The 5gπ level of BLi⁷⁺ at R = 1.2 bohr

An electron in ℝ³ has H = −½Δ − 5/r_A − 3/r_B in atomic units, with A and B fixed 1.2 apart. In ξ = (r_A+r_B)/1.2 and η = (r_B−r_A)/1.2, 5gπ has axial angular momentum m = 1, no node in ξ and 3 nodes in η. We enclose the 5gπ eigenvalue E.

Bounds are rounded outwards (lower ones down, upper ones up). Gaps and percentages come from the printed numbers, unless stated otherwise.

At R = 0 the level is the 5g state of charge 8, at −32/25. 2pπ, 3dπ, 4fπ and 5gπ never cross, so at large R they end at −25/8 (n = 2 on A), −25/18 (n = 3 on A), −9/8 (n = 2 on B) and −25/32 (n = 4 on A), 5gπ with parabolic numbers n₁ = 0, n₂ = 2. The united-atom series −32/25 − (544/28875)R² estimates −1.30713, without proof.

With E = −(25/18)p², 2r_Ar_B(H−E) splits into
X = −∂(ξ²−1)∂ + 1/(ξ²−1) + p²(ξ²−1) − 9.6ξ on ξ > 1 and Y = −∂(1−η²)∂ + 1/(1−η²) + p²(1−η²) − 2.4η on |η| < 1.
Let α be X's lowest eigenvalue, and β Y's fourth. Both grow with p, and they cancel at the p of 5gπ. So any p and λ with α ≥ λ ≥ −β prove E ≥ −(25/18)p², and the reverse inequalities prove the reverse.

For a lower bound take p = 0.99 and λ = −20, and put ν = 9.6/2p = 160/33 and x = 1.98(ξ−1). Expand in Laguerre functions, f = √x e^(−x/2) Σ cₖLₖ⁽¹⁾(x), whose squared norms go as the binomials C(k+1,1). X is the diagonal 3.96(k+1) − ν(ν−1) − 9.6, plus D†D with D = x d/dx + x/2 − 127/33, minus 0.99/(x+3.96). D†D is a sum of squares that link neighbouring k. The last term is −1/4 plus more squares, since f²x/(x+3.96) is the minimum of (f−d)² + xd²/3.96 over a second series d with coefficients dₖ. Dropping the squares that reach k ≥ 3 can only lower X + 20. It leaves a diagonal tail ≥ 7.33 and this form, exact in the proof and rounded here:
−4.549c₀² − 1.179c₁² + 10.11c₂² + (3.348c₀ + 2c₁)² + 2(2.348c₁ + 3c₂)² + 0.25(c₀ − d₀)² + 0.5(c₁ − d₁)² + 0.75(c₂ − d₂)² + 0.1263(d₀ − d₁)² + 0.3788(d₁ − d₂)².
Gaussian elimination, here and below on the exact form, gives the pivots 0.376 (d₀), 6.75 (c₀), 0.962 (d₁), 7.52 (c₁), 0.976 (d₂), 2.27 (c₂). Each negative one counts an eigenvalue under λ, and with no negative pivot, α ≥ −20.

On series Σ (2l+1)uₗPₗ⁽¹⁾(η) of associated Legendre functions, Y − 20 has the form Σ C(l+1,2)[(2l+1)(l²+l−22.4)uₗ² + 2.4(l+2)(uₗ−uₗ₊₁)² + 0.9801(l+2)(l+3)(uₗ−uₗ₊₂)²/(2l+3)]. Dropping the squares that reach l ≥ 6 leaves a tail ≥ 19.6 and this symmetric 5×5 band matrix:
l | diagonal | to l+1 | to l+2 | pivot
1 | −51.65 | −7.2 | −2.352 | −51.6
2 | −201.6 | −28.8 | −8.401 | −201
3 | −314.0 | −72 | −19.60 | −310
4 | 8.401 | −144 | – | 24.9
5 | 1418 | – | – | 638
With 3 negative pivots, β ≥ 20 and E ≥ −(25/18)(0.99)² ≥ −1.362.

For an upper bound keep every square, but set the coefficients with k ≥ 3 or l ≥ 6 to zero, which can only raise α and β. At p = 0.96, λ = −20.6 and ν = 5, X + 20.6 gives
−5.41c₀² − 3.14c₁² + 6.81c₂² + (3.5c₀ + 2c₁)² + 2(2.5c₁ + 3c₂)² + 3(1.5c₂)² + 0.25(c₀ − d₀)² + 0.5(c₁ − d₁)² + 0.75(c₂ − d₂)² + 0.1302(d₀ − d₁)² + 0.3906(d₁ − d₂)² + 0.7813d₂²,
which is about −1.2 at (d₀, c₀, d₁, c₁, d₂, c₂) = (−1, −2, 1, 2, 0, −1), so α < −20.6. Y − 20.6 gives Σ C(l+1,2)[(2l+1)(l²+l−23)uₗ² + 2.4(l+2)(uₗ−uₗ₊₁)² + 0.9216(l+2)(l+3)(uₗ−uₗ₊₂)²/(2l+3)]:
l | diagonal | to l+1 | to l+2 | pivot
1 | −53.59 | −7.2 | −2.212 | −53.6
2 | −211.1 | −28.8 | −7.899 | −210
3 | −340.6 | −72 | −18.43 | −337
4 | −10.91 | −144 | – | 4.33
5 | 1629 | – | – | −2903
With 4 negative pivots, β < 20.6 and E < −1.280.

Keeping N Laguerre and L Legendre terms, and tuning p, gives these bounds on E. The spreads are the distances between the two bounds on α, and on β, at the true p.
N | L | α spread | β spread | lower | upper | gap/(−E) | time
0 | 0 | – | – | −1.94 | none | – | 6 ms
2 | 5 | 4 | 0.4 | −1.44 | −1.12 | 24% | 7 ms
3 | 5 | 0.4 | 0.4 | −1.344 | −1.291 | 4.1% | 8 ms
4 | 7 | 0.003 | 0.0001 | −1.30816 | −1.30797 | 0.015% | 7 ms
5 | 7 | 2×10⁻⁵ | 0.0001 | −1.3080909 | −1.3080836 | 0.00056% | 8 ms
6 | 9 | 6×10⁻⁷ | 4×10⁻⁹ | −1.308084423 | −1.308084384 | 3.0×10⁻⁶% | 10 ms
The first row, with no squares, solves 4p + 4.8/p − 23.04/p² = −7.75. With long cuts but one whole group of squares omitted, the bound is −1.64 without D†D (25% too low), −1.48 without 2.4(1−η) (13% too low), −1.340 without p²(1−η²) (2.4% too low) and −1.3175 without the differences of the dₖ (0.72% too low). The estimate −1.30713 was 0.073% too high.

Uncertified, the eigenfunctions of X and Y for 5gπ have ⟨ξ⟩ = 4.584, ⟨ξ²⟩ = 23.30, ⟨η⟩ = −0.026 and ⟨η²⟩ = 0.478. So ⟨1/r_A⟩ = (5/3)(4.584 − 0.026)/(23.30 − 0.478) = 0.333, ⟨1/r_B⟩ = (5/3)(4.584 + 0.026)/(23.30 − 0.478) = 0.337. Their unrounded values give ⟨−½Δ⟩ = 1.37 and, by the virial theorem, dE/dR = −0.048.

Going through the components of 5g, cuts that reach a gap of 0.01% before rounding give:
level | ξ, η nodes | p | N | L | E
5gσ | 0, 4 | 0.97 | 5 | 8 | [−1.3142, −1.3141]
5gπ | 0, 3 | 0.97 | 5 | 7 | [−1.3081, −1.3080]
5gδ | 0, 2 | 0.96 | 4 | 6 | [−1.2917, −1.2916]
5gφ | 0, 1 | 0.96 | 4 | 5 | [−1.2681, −1.2680]
5gγ | 0, 0 | 0.94 | 3 | 4 | [−1.2403, −1.2402]
This proves 5gσ < 5gπ < 5gδ < 5gφ < 5gγ.